The Hartree–Fock weight in FCP, from energy moments

FCP is linear, in the order F–C–P along z. It has F–C = 1.28 Å and C–P = 1.55 Å. Ĥ is the Coulomb Hamiltonian of 16 electrons (14 more are frozen) in 11 orbitals: 6σ² 7σ² 8σ² 2π⁴ 9σ² 3π⁴ of Hartree–Fock (RHF) in cc-pVDZ, and the lowest 3 of the 4 virtual combinations closest to the STO-3G space. Its rounded integrals define a finite-basis problem, not the continuum one. Energies are in mEh, with totals counted from E(RHF) = −477.965 Eh. The Fock levels are 6σ −1717 (83% on F), 7σ −991 (47% on C), 8σ −847 (59% on F), 2π −760 (89% on F), 9σ −521 (84% on P), 3π −382 (53% on P), 4π 198 (49% on C) and 10σ 371 (48% on C). Percentages are uncertified weights of orbitals on atoms and, below, of vectors in excitations i → a of the RHF determinant (only the largest are listed).

ψ is the lowest of 2377 ¹A₁ states (in C₂v), with energy E₀. Bound w = |⟨Φ|ψ⟩|², for the RHF determinant Φ, from its Lanczos coefficients a_k (diagonal) and b_k, which encode its energy moments, and a sharp floor under the second level. Bounds are rounded outwards. Widths are taken from the printed bounds; other table entries, intermediate steps and diagnostics use unrounded values.

As exceptions, (V/D)², the share of the variance and the share of the slack come from the printed numbers.

The second ¹A₁ level (95% 3π → 4π), rounded down, is β = 177. A verified Cholesky factorization of Ĥ − β plus a rank-one term proves that only ψ lies below it (this step needs the whole matrix, and is not timed below). So w is Φ's whole weight below 177. These are the heaviest excitations in ψ, each with the norm V and mean energy D of its part of ĤΦ, and the first-order weight (V/D)² (all uncertified):
excitation | coupling V | energy D | (V/D)² | weight in ψ
3π² → 4π² | 237 | 952 | 0.062 | 0.054
9σ 3π → 4π 10σ | 124 | 1222 | 0.010 | 0.0065
7σ 3π → 4π 10σ | 122 | 1544 | 0.0062 | 0.0058
9σ² → 4π² | 66 | 976 | 0.0046 | 0.0032
8σ 2π → 4π 10σ | 99 | 1855 | 0.0028 | 0.0026

Their V² make up 69% of the variance, b₁² = 380.74². With a₁ = 0, Cantelli's inequality gives w ≥ 177²/(177² + 380.74²) ≈ 0.177. Next, a₂ = 1639.07, so the Ritz values are 819.535 ∓ √(819.535² + 380.74²) = −84.12 and 1723.19. As E₀ is below the first, averaging (Ĥ − 1723.19)² in Φ gives w ≤ (380.74² + 1723.19²)/1807.31² ≈ 0.954 (Gauss). For the other side, the pivots of the Lanczos matrix minus β start from d₁ = −177, with d₂ = 1639.07 − 177 + 380.74²/177 = 2281.1. Closing the chain with a* = β + b₂²/d₂ = 177 + 929.27²/2281.1 = 555.6 makes β an eigenvalue, with the levels −204.7, 177 and 2222.4 (Gauss–Radau) and the lowest eigenvector (1, −0.5377, 0.6572). No spectrum with these moments has less weight below β (Chebyshev–Markov–Stieltjes), so w ≥ 1/(1 + 0.5377² + 0.6572²) ≈ 0.581.

Repeating this for 10 steps (20 ms to find a_k and b_k), the lowest levels also enclose E₀ (Lehmann, Ritz). The last column uses the uncertified w = 0.91256:
k | a_k | b_k | d_k | a* | E₀ ≥ | E₀ ≤ | w ≥ | w ≤ | width/(1 − w)
1 | 0 | 381 | −177 | −642 | −819.1 | 0 | 0.177 | 1 | 9.4
2 | 1639 | 929 | 2281 | 556 | −204.8 | −84.1 | 0.581 | 0.954 | 4.3
3 | 3070 | 1656 | 2514 | 1268 | −134.2 | −98.9 | 0.775 | 0.932 | 1.8
4 | 4839 | 2678 | 3570 | 2186 | −116.4 | −102.6 | 0.851 | 0.924 | 0.83
5 | 6220 | 3218 | 4034 | 2745 | −110.4 | −104.1 | 0.882 | 0.920 | 0.43
6 | 7219 | 3545 | 4474 | 2985 | −107.8 | −104.8 | 0.897 | 0.917 | 0.23
7 | 7209 | 3356 | 4224 | 2843 | −106.6 | −105.2 | 0.905 | 0.916 | 0.13
8 | 6930 | 3892 | 4088 | 3883 | −106.17 | −105.41 | 0.9082 | 0.9143 | 0.070
9 | 7627 | 3192 | 3744 | 2899 | −105.93 | −105.54 | 0.9101 | 0.9136 | 0.040
10 | 6527 | 3235 | 3628 | 3062 | −105.82 | −105.60 | 0.9111 | 0.9132 | 0.024

At k = 3, 88% of the slack is in the lower bound, whose spectrum puts 0.18 at 177. The true second level has no weight, and the heaviest excited levels have 0.0084 at 362 (78% 3π² → 4π²), 0.0084 at 828 (28% 3π² → 10σ²) and 0.0073 at 933 (26% 9σ 3π² → 4π² 10σ), uncertified. Lowering β to 36 or −49 would leave w ≥ 0.524 or 0.124. Knowing E₀ = −105.68 would give Eckart's w ≥ 177/282.68 ≈ 0.626, and Gordon's w ≤ 1/(1 + (105.68/380.74)²) ≈ 0.929, and then [0.860, 0.918] at k = 2, [0.897, 0.916] at k = 3 and [0.9063, 0.9139] at k = 4.

Varying F–C, with new orbitals each time:
F–C | b₁ | a₂ | b₂ | β | w ≥ (Cantelli) | w at k = 2 | w later | heaviest excitation
1.10 Å | 381 | 1749 | 994 | 190 | 0.198 | [0.597, 0.959] | [0.9199, 0.9233] at k = 9 | 4.7% 3π² → 4π²
1.28 Å | 381 | 1639 | 929 | 177 | 0.177 | [0.581, 0.954] | [0.9101, 0.9136] at k = 9 | 5.4% 3π² → 4π²
1.50 Å | 383 | 1423 | 776 | 161 | 0.149 | [0.578, 0.941] | [0.8930, 0.8963] at k = 9 | 5.7% 3π² → 4π²
1.70 Å | 386 | 1258 | 710 | 145 | 0.123 | [0.549, 0.927] | [0.8686, 0.8721] at k = 9 | 5.8% 3π² → 4π²
2.00 Å | 390 | 1116 | 705 | 71 | 0.032 | [0.369, 0.910] | [0.8088, 0.8133] at k = 10 | 5.5% 3π² → 4π²

So w falls at each step from 1.10 Å to 2.00 Å.